Local energies of the spin-(½, 1) XX bond-alternating chain with a field along z and a staggered field along x

Each cell n ∈ ℤ has spins aₙ and bₙ of lengths ½ and 1 (ħ = 1), and

H = Σₙ [aˣₙbˣₙ + aʸₙbʸₙ + 1.5 (bˣₙaˣₙ₊₁ + bʸₙaʸₙ₊₁) − 0.25 (aᶻₙ + bᶻₙ) + 0.1 aˣₙ − 0.1 bˣₙ].

Bound the ground-state energy per cell, e, by Barta's inequality with Jastrow functions.

Bounds are rounded outwards (lower ones down, upper ones and ⟨H⟩ up), but a fraction's decimal after ≈ is rounded to the nearest. Gaps come from the printed bounds.

Turning every aₙ by π about z leaves no positive off-diagonal element. The ground state is then nonnegative, so for any ψ > 0, e is an average of the local energy Hψ/ψ per cell over configurations, and at least its minimum. For spins of length s and z component m, put ψ = φ Π √binomial(2s, s + m). A step from m to m ± 1 then contributes s ∓ m in place of a square root. A pattern lists the sites in the order a₁, b₁, a₂, … and repeats. In patterns, +, 0 and − are m = 1, 0 and −1.

For φ = 1 the local energy is −0.525 on ↑+, −1.525 on ↑0, −2.525 on ↑−, −2.775 on ↓+ and −2.025 on ↑0↑−, and a search of all patterns finds nothing lower than −2.775.

For φ = Πₙ u^(aᶻₙ) v^(bᶻₙ) w^((bᶻₙ)²), lowering aᶻₙ and raising bᶻₙ multiplies φ by u⁻¹ v w^(2bᶻₙ + 1); lowering bᶻₙ and raising aᶻₙ₊₁, by u v⁻¹ w^(−2bᶻₙ + 1); lowering aᶻₙ, by u⁻¹; lowering bᶻₙ, by v⁻¹ w^(−2bᶻₙ + 1) (with the values before the move).

pattern | local energy | at u = 5/4, v = 4/3, w = 4/3
↑+ | −0.375 − 0.05u⁻¹ − 0.1v⁻¹w⁻¹ | −0.4713
↑0 | −0.125 − 0.05(u⁻¹ + v⁻¹w + vw) − 1.25u⁻¹vw | −2.0817
↑− | 0.125 − 0.05u⁻¹ − 2.5u⁻¹vw⁻¹ − 0.1vw⁻¹ | −2.0150
↓+ | −0.125 − 0.1v⁻¹w⁻¹ − 2.5uv⁻¹w⁻¹ − 0.05u | −2.0016
↑0↑− | −0.05(u⁻¹ + vw⁻¹) − 1.25u⁻¹vw⁻¹ − 0.625u⁻¹vw − 0.025(v⁻¹w + vw) | −2.0483

Each piece of the local energy depends on at most two consecutive spins, so a configuration is a path through overlapping words, and the lowest is a cycle. The table shows a few, including the lowest from a search of them all, the pattern ↑0, so e ≥ −1249/600 ≈ −2.0817.

For φ = Πₙ u^(aᶻₙ) v^(bᶻₙ) w^(2 aᶻₙbᶻₙ) t^(2 bᶻₙaᶻₙ₊₁), lowering aᶻₙ and raising bᶻₙ multiplies φ by u⁻¹ v w^(−2bᶻₙ − 1) t^(−2bᶻₙ₋₁ + 2aᶻₙ₊₁); lowering bᶻₙ and raising aᶻₙ₊₁, by u v⁻¹ w^(−2aᶻₙ + 2bᶻₙ₊₁) t^(2bᶻₙ − 1); lowering aᶻₙ, by u⁻¹ w^(−2bᶻₙ) t^(−2bᶻₙ₋₁); lowering bᶻₙ, by v⁻¹ w^(−2aᶻₙ) t^(−2aᶻₙ₊₁).

pattern | local energy | at u = 10/9, v = 13/11, w = 15/16, t = 11/13
↑+ | −0.375 − 0.05u⁻¹w⁻²t⁻² − 0.1v⁻¹w⁻¹t⁻¹ | −0.5532
↑0 | −0.125 − 0.05(u⁻¹ + v⁻¹w⁻¹t⁻¹ + vwt) − 0.5u⁻¹vw⁻¹t − 0.75u⁻¹vwt⁻¹ | −1.6341
↑− | 0.125 − 0.05u⁻¹w²t² − u⁻¹vwt³ − 1.5u⁻¹vw³t − 0.1vwt | −1.7135
↓+ | −0.125 − 0.1v⁻¹wt − uv⁻¹wt³ − 1.5uv⁻¹w³t − 0.05uw²t² | −1.7443
↑0↓0 | −0.025(u⁻¹ + v⁻¹w⁻¹t + v⁻¹wt⁻¹ + vw⁻¹t + vwt⁻¹ + u) − 0.625(u⁻¹vw⁻¹t⁻¹ + uv⁻¹w⁻¹t⁻¹) | −1.7310
↑+↓0↑− | −1/24 − (1/60)(u⁻¹w⁻²t² + u⁻¹w² + v⁻¹wt⁻¹ + vw⁻¹t + ut²) − 0.5u⁻¹vw⁻¹t − 0.25u⁻¹vwt⁻¹ − (1/3)u⁻¹vwt − (1/30)(v⁻¹w⁻¹t + vwt) − (2/3)uv⁻¹w⁻¹t | −1.79201
↑0↓+↑− | −1/24 − (1/60)(u⁻¹t² + u⁻¹w²t⁻² + v⁻¹w⁻¹t + vwt⁻¹ + uw²) − (1/6)u⁻¹vw⁻¹t − (1/3)u⁻¹vwt⁻¹ − 0.5u⁻¹vwt − (1/30)(v⁻¹wt⁻¹ + vwt) − (7/12)uv⁻¹wt⁻¹ | −1.7665
↑0↓+↓0 | −1/24 − (1/60)(u⁻¹ + v⁻¹w⁻¹t + v⁻¹wt⁻¹ + vw⁻¹t + vwt⁻¹ + ut² + uw²) − (5/12)u⁻¹vw⁻¹t⁻¹ − (1/30)v⁻¹wt − (1/6)uv⁻¹w⁻¹t − 0.25uv⁻¹wt⁻¹ − (5/6)uv⁻¹wt | −1.7586

With words of four spins, the search finds no cycle below the pattern ↑+↓0↑−, so e ≥ −1.7921.

A matrix-product state of bond dimension 32 gives e ≤ −1.606. Each row below optimizes one factor for every product of z components of its type. Distances count places in the order above. The factors printed above were simplified, so a row of the same type can do better. A gap is the distance to −1.606 as a fraction of |e| ≈ 1.606.

products | factors | e ≥ | gap | some lowest patterns | ⟨H⟩ in ψ | time
one site | 3 | −2.042 | 27% | ↑0, ↑−, ↓+ | −1.365 | 0.01 s
pairs, distance ≤ 1 | 5 | −1.768 | 10% | ↑0↓0, ↑+↓0↑−, ↑0↓+↑− | −1.533 | 0.03 s
pairs, distance ≤ 2 | 7 | −1.700 | 5.9% | ↑0, ↓+, ↑+↓− | −1.563 | 0.05 s
pairs, distance ≤ 3 | 9 | −1.68001 | 4.6% | ↑+↑−↓0, ↑0↑0↓0, ↑+↓+↓0↑0↑− | −1.582 | 0.07 s
pairs, distance ≤ 4 | 11 | −1.664 | 3.6% | ↓+, ↑+↑−↓0, ↑+↓+↓− | −1.593 | 0.4 s
degree ≤ 4, distance ≤ 1 | 7 | −1.759 | 9.5% | ↑+↓−, ↑0↑−, ↑0↓0 | −1.538 | 0.05 s
degree ≤ 4, distance ≤ 2 | 17 | −1.682 | 4.7% | ↑+↑−↓−, ↑+↓−↓+, ↑0↑0↓0 | −1.577 | 0.2 s

So local energies and that state give −1.664 ≤ e ≤ −1.606. The lower bound comes from the optimized factors of the row “pairs, distance ≤ 4”, by a separate certificate that is not printed. For comparison, locally translation-invariant density matrices on five spins give e ≥ −1.618 (0.2 s), a gap of 0.012, which is 4.8 times narrower than the 0.058 of local energies. Altogether, with those density matrices, −1.618 ≤ e ≤ −1.606.